Local energies for the quantum dimer model on a graph of ten sites and twelve bonds

The bonds ⟨ij⟩ are 1–2, 1–3, 2–4, 3–4, 3–5, 4–6, 5–6, 5–7, 6–8, 7–8, 8–9, 9–10. The states are the coverings of all sites by disjoint bonds. Each way of re-pairing two dimers has amplitude −t, and adds v to the energy of the covering that allows it. Enclose the lowest eigenvalue E₀ for
  (a) t = 2; v = −3
  (b) t = 1; v = −4
  (c) t = 1; v = 5

Bounds are rounded outwards (lower ones down, upper ones up). Percentages come from the rounded numbers as printed.

(a) No off-diagonal element is positive, so by Perron–Frobenius some ground state is nonnegative and has every symmetry. The amplitudes are ψ₁ on [1–2 3–4 5–6 7–8 9–10], ψ₂ on [1–2 3–4 5–7 6–8 9–10], ψ₃ on [1–2 3–5 4–6 7–8 9–10], ψ₄ on [1–3 2–4 5–6 7–8 9–10], ψ₅ on [1–3 2–4 5–7 6–8 9–10]. On the amplitudes, H acts as
  (Hψ)₁ = −9ψ₁ − 2ψ₂ − 2ψ₃ − 2ψ₄
  (Hψ)₂ = −2ψ₁ − 6ψ₂ − 2ψ₅
  (Hψ)₃ = −2ψ₁ − 3ψ₃
  (Hψ)₄ = −2ψ₁ − 6ψ₄ − 2ψ₅
  (Hψ)₅ = −2ψ₂ − 2ψ₄ − 6ψ₅
The row sums are −15, −10, −5, −10, −10, so E₀ ≥ −15 (Gershgorin).

For any positive ψ, the lowest level is a weighted average of the entry-by-entry ratios Hψ/ψ, as the overlap of ψ with that nonnegative ground state shows. So the least ratio is a lower bound (Barta), while ⟨H⟩ is an upper bound. ψ = (2, 1, 1, 1, 1) gives Hψ = (−24, −12, −7, −12, −10), with ratios −12, −12, −7, −12, −10. The least gives E₀ ≥ −12, and ⟨H⟩ = (−48 − 12 − 7 − 12 − 10)/(4 + 1 + 1 + 1 + 1) = −89/8 = −11.125.

ψ = (8, 4, 2, 4, 3) gives Hψ = (−92, −46, −22, −46, −34), with ratios of about −11.5, −11.5, −11, −11.5, −11.33. The least gives E₀ ≥ −23/2 = −11.5, and ⟨H⟩ = (−736 − 184 − 44 − 184 − 102)/(64 + 16 + 4 + 16 + 9) = −1250/109 ≤ −11.4678.

ψ = (38, 19, 9, 19, 14) gives Hψ = (−436, −218, −103, −218, −160), with ratios of about −11.47, −11.47, −11.44, −11.47, −11.43. The least gives E₀ ≥ −218/19 ≥ −11.4737, and ⟨H⟩ = (−16568 − 4142 − 927 − 4142 − 2240)/(1444 + 361 + 81 + 361 + 196) ≤ −11.4690.

Hence −11.4737 ≤ E₀ ≤ −11.4690, a gap of 0.19% of the trial energy's depth below the best unsymmetrized configuration (at −9). Numerically (uncertified) E₀ ≈ −11.46912, so the lower bound has 97% of the slack.

(b) Now
  (Hψ)₁ = −12ψ₁ − ψ₂ − ψ₃ − ψ₄
  (Hψ)₂ = −ψ₁ − 8ψ₂ − ψ₅
  (Hψ)₃ = −ψ₁ − 4ψ₃
  (Hψ)₄ = −ψ₁ − 8ψ₄ − ψ₅
  (Hψ)₅ = −ψ₂ − ψ₄ − 8ψ₅
The row sums are −15, −10, −5, −10, −10, so E₀ ≥ −15.

ψ = (6, 2, 1, 2, 1) gives Hψ = (−77, −23, −10, −23, −12), with ratios of about −12.83, −11.5, −10, −11.5, −12. The least gives E₀ ≥ −77/6 ≥ −12.8334, and ⟨H⟩ = (−462 − 46 − 10 − 46 − 12)/(36 + 4 + 1 + 4 + 1) = −288/23 ≤ −12.5217.

ψ = (8, 2, 1, 2, 1) gives Hψ = (−101, −25, −12, −25, −12), with ratios −12.625, −12.5, −12, −12.5, −12. The least gives E₀ ≥ −101/8 = −12.625, and ⟨H⟩ = (−808 − 50 − 12 − 50 − 12)/(64 + 4 + 1 + 4 + 1) = −466/37 ≤ −12.5945.

ψ = (83, 20, 10, 20, 9) gives Hψ = (−1046, −252, −123, −252, −112), with ratios of about −12.60, −12.6, −12.3, −12.6, −12.44. The least gives E₀ ≥ −1046/83 ≥ −12.6025, and ⟨H⟩ = (−86818 − 5040 − 1230 − 5040 − 1008)/(6889 + 400 + 100 + 400 + 81) ≤ −12.5966.

Hence −12.6025 ≤ E₀ ≤ −12.5966, a gap of 0.99% of the trial energy's depth below the best unsymmetrized configuration (at −12). Numerically E₀ ≈ −12.59688, so the lower bound has 95% of the slack.

(c) Now
  (Hψ)₁ = 15ψ₁ − ψ₂ − ψ₃ − ψ₄
  (Hψ)₂ = −ψ₁ + 10ψ₂ − ψ₅
  (Hψ)₃ = −ψ₁ + 5ψ₃
  (Hψ)₄ = −ψ₁ + 10ψ₄ − ψ₅
  (Hψ)₅ = −ψ₂ − ψ₄ + 10ψ₅
The row sums are 12, 8, 4, 8, 8, so E₀ ≥ 4.

ψ = (1, 1, 6, 1, 1) gives Hψ = (7, 8, 29, 8, 8), with ratios of about 7, 8, 4.83, 8, 8. The least gives E₀ ≥ 29/6 ≥ 4.8333, and ⟨H⟩ = (7 + 8 + 174 + 8 + 8)/(1 + 1 + 36 + 1 + 1) = 41/8 = 5.125.

ψ = (2, 1, 18, 1, 1) gives Hψ = (10, 7, 88, 7, 8), with ratios of about 5, 7, 4.89, 7, 8. The least gives E₀ ≥ 44/9 ≥ 4.8888, and ⟨H⟩ = (20 + 7 + 1584 + 7 + 8)/(4 + 1 + 324 + 1 + 1) = 1626/331 ≤ 4.9124.

ψ = (9, 2, 86, 2, 1) gives Hψ = (45, 10, 421, 10, 6), with ratios of about 5, 5, 4.90, 5, 6. The least gives E₀ ≥ 421/86 ≥ 4.8953, and ⟨H⟩ = (405 + 20 + 36206 + 20 + 6)/(81 + 4 + 7396 + 4 + 1) ≤ 4.8968.

Hence 4.8953 ≤ E₀ ≤ 4.8968, a gap of 1.5% of the trial energy's depth below the best unsymmetrized configuration (at 5). Numerically E₀ ≈ 4.89668, so the lower bound has 92% of the slack.